Extended Bose–Hubbard model on the edge-centred diamond lattice at filling 1/2

Each site of the infinite edge-centred diamond lattice (a B site divides each bond of a diamond lattice of A sites) holds any number of bosons, n = b†b. An A site (1/3 of all) has 4 neighbours, and a B site has 2 neighbours.
H = −Σ_⟨ij⟩ K_ij + 4 Σ_⟨ij⟩ n_i n_j + Σ u_i, with K_ij = b_i†b_j + h.c. and u = 5n(n − 1).
Bound e, the lowest energy per site at mean density ⟨n⟩ = 1/2.

Bounds and percentage ranges are rounded outwards (lower ends down, upper ends up). Gaps and other percentages come from the printed numbers.

Anderson's bound writes H as a sum of overlapping cluster Hamiltonians h, each at least its lowest level. Single bonds need no chemical potential here. Each h conserves N = Σ n, so small N can be diagonalized (levels at or near the minimum are rounded down, to certified floors). For the tail of large N, h is bounded by a sum of one-site floors, since ±K_ij ≤ n_i + n_j, and n_i n_j ≥ 0.
A bond, from A to B, has h = −K₁₂ + 4n₁n₂ + ¼u₁ + ½u₂. On |0, 2⟩, |1, 1⟩, |2, 0⟩ it is [5, −√2, 0; −√2, 4, −√2; 0, −√2, 5/2]. For N = 0…2 the lowest levels are 0, −1.0001, 1.477. For whole n the floor is 1.25n² − 2.25n ≥ 2n − 3.5 on A and 2.5n² − 3.5n ≥ 2n − 3 on B, so h ≥ 2N − 6.5, which is at least −0.5 from N = 3 on. So e ≥ 4/3 × (−1.0001) ≥ −1.334.

For the star of bonds around an A site, let h be u − 1.3n at the centre, plus the mean of 2u − 2.6n − 4K + 16n n_centre over its 4 neighbours. For N = 0…4 the lowest levels are 0, −3.0013, −2.866, −2.835, −2.999, and none is below 0.787 from there to N = 7. For whole n the floor is 5n² − 10.3n ≥ 3n − 8.3 on the centre and 2.5n² − 4.15n ≥ 3n − 4.65 on each of 4 tips, so h ≥ 3N − 26.9, which is at least −2.9 from N = 8 on. The stars add up to H with u replaced by u − 1.3n, so e ≥ 0.65 + 1/3 × (−3.0013) ≥ −0.351.

Trial states bound e from above. The best Gutzwiller product of one-site states that was found has probabilities P(0), P(1), … ≈ 0.970, 0.030, <0.001, … with |⟨b⟩| = 0.17 on A, and 0.267, 0.731, 0.002, <0.001, … with |⟨b⟩| = 0.49 on B. From its unrounded amplitudes, on-site energy 0.013, neighbours' interaction 0.118 and hopping −0.228 give e ≤ −0.097. Products of clusters of 2 and 1 sites, holding 1/4 of the bonds, give −0.132. Those of 4 sites, holding 9/16 of the bonds, give −0.190.

In the table, a cluster's bonds first have equal weights within a class, each with its share of its ends. Then each u, n, K_ij and n_i n_j gets its own weight. The chemical potential is optimized for every entry. Sectors up to the listed N (lower for a row's smaller clusters) are certified one by one, on symmetric states, which hold the lowest level by Perron–Frobenius. A double star is a bond and every bond that touches it. A ball of radius 2 has the sites within two steps of one, and their bonds. An asterisk means that the tail's floor is reached, so a higher N could do better. Gaps from the reweighted bounds to −0.190 are relative to T = 0.396, the size of the hopping energy in the cluster product.
clusters | sites | N ≤ | states in the largest sector | e ≥ (equal) | e ≥ (reweighted) | gap | seconds
bonds | 2 | 24 | 25 | −1.334 | −1.334 | 289% | 0.09
stars | 5, 3 | 8 | 53 | −0.530 | −0.350 | 40% | 0.2
double stars | 6 | 11 | 1170 | −0.465 | −0.344* | 39% | 0.8
balls of radius 2 | 9, 9 | 16 | 37172 | −0.517 | −0.329 | 35% | 20

Once averaged over the lattice's symmetries, a state has the same ⟨n⟩, ⟨u⟩ and ⟨K⟩ throughout each class, and reweighting exploits that. The optimum of the equally weighted balls of radius 2 has these uncertified averages (leaving out a cluster whose bonds' best weights are nearly 0, where any missing share lies):
part | averages | its best share of the class's u or K
α: 1 B site of degree 2 | ⟨n⟩ = 0.57, ⟨u⟩ = 0.011 | 0.27
β: 2 A sites of degree 4 | ⟨n⟩ = 0.29, ⟨u⟩ = 0.006 | 0.99
γ: 6 B sites of degree 1 | ⟨n⟩ = 0.58, ⟨u⟩ = 0.011 | 0.73
2 bonds α–β | ⟨K⟩ = 0.28 | 0.28
6 bonds β–γ | ⟨K⟩ = 0.37 | 0.72
After reweighting, ⟨u⟩ = 0.012 on B sites, ⟨u⟩ = 0.009 on A sites and ⟨K⟩ = 0.33 on bonds. Leaving the weights of n, of u or of the bonds unoptimized gives −0.334, −0.333 or −0.455. With all weights free, also making equivalent sites agree on every P(n) up to n = 4 adds nothing visible. Thus −0.329 ≤ e ≤ −0.190, and the Gutzwiller bound is too high by 23% to 59% of T.

With the hopping scaled by s, using reweighted double stars:
s | e ≥ | Gutzwiller e ≤ | its largest |⟨b⟩|
1/4 | −0.066 | −0.005 | 0.44
1/2 | −0.144 | −0.021 | 0.45
3/4 | −0.235 | −0.050 | 0.46
5/4 | −0.500 | −0.168 | 0.54
3/2 | −0.738 | −0.280 | 0.60
2 | −1.312 | −0.681 | 0.67
As e is concave in s, the true hopping energy at s = 1 is at least (−0.738 + 0.19)/0.5 = −1.096 and at most (−0.19 + 0.066)/0.75 < −0.165.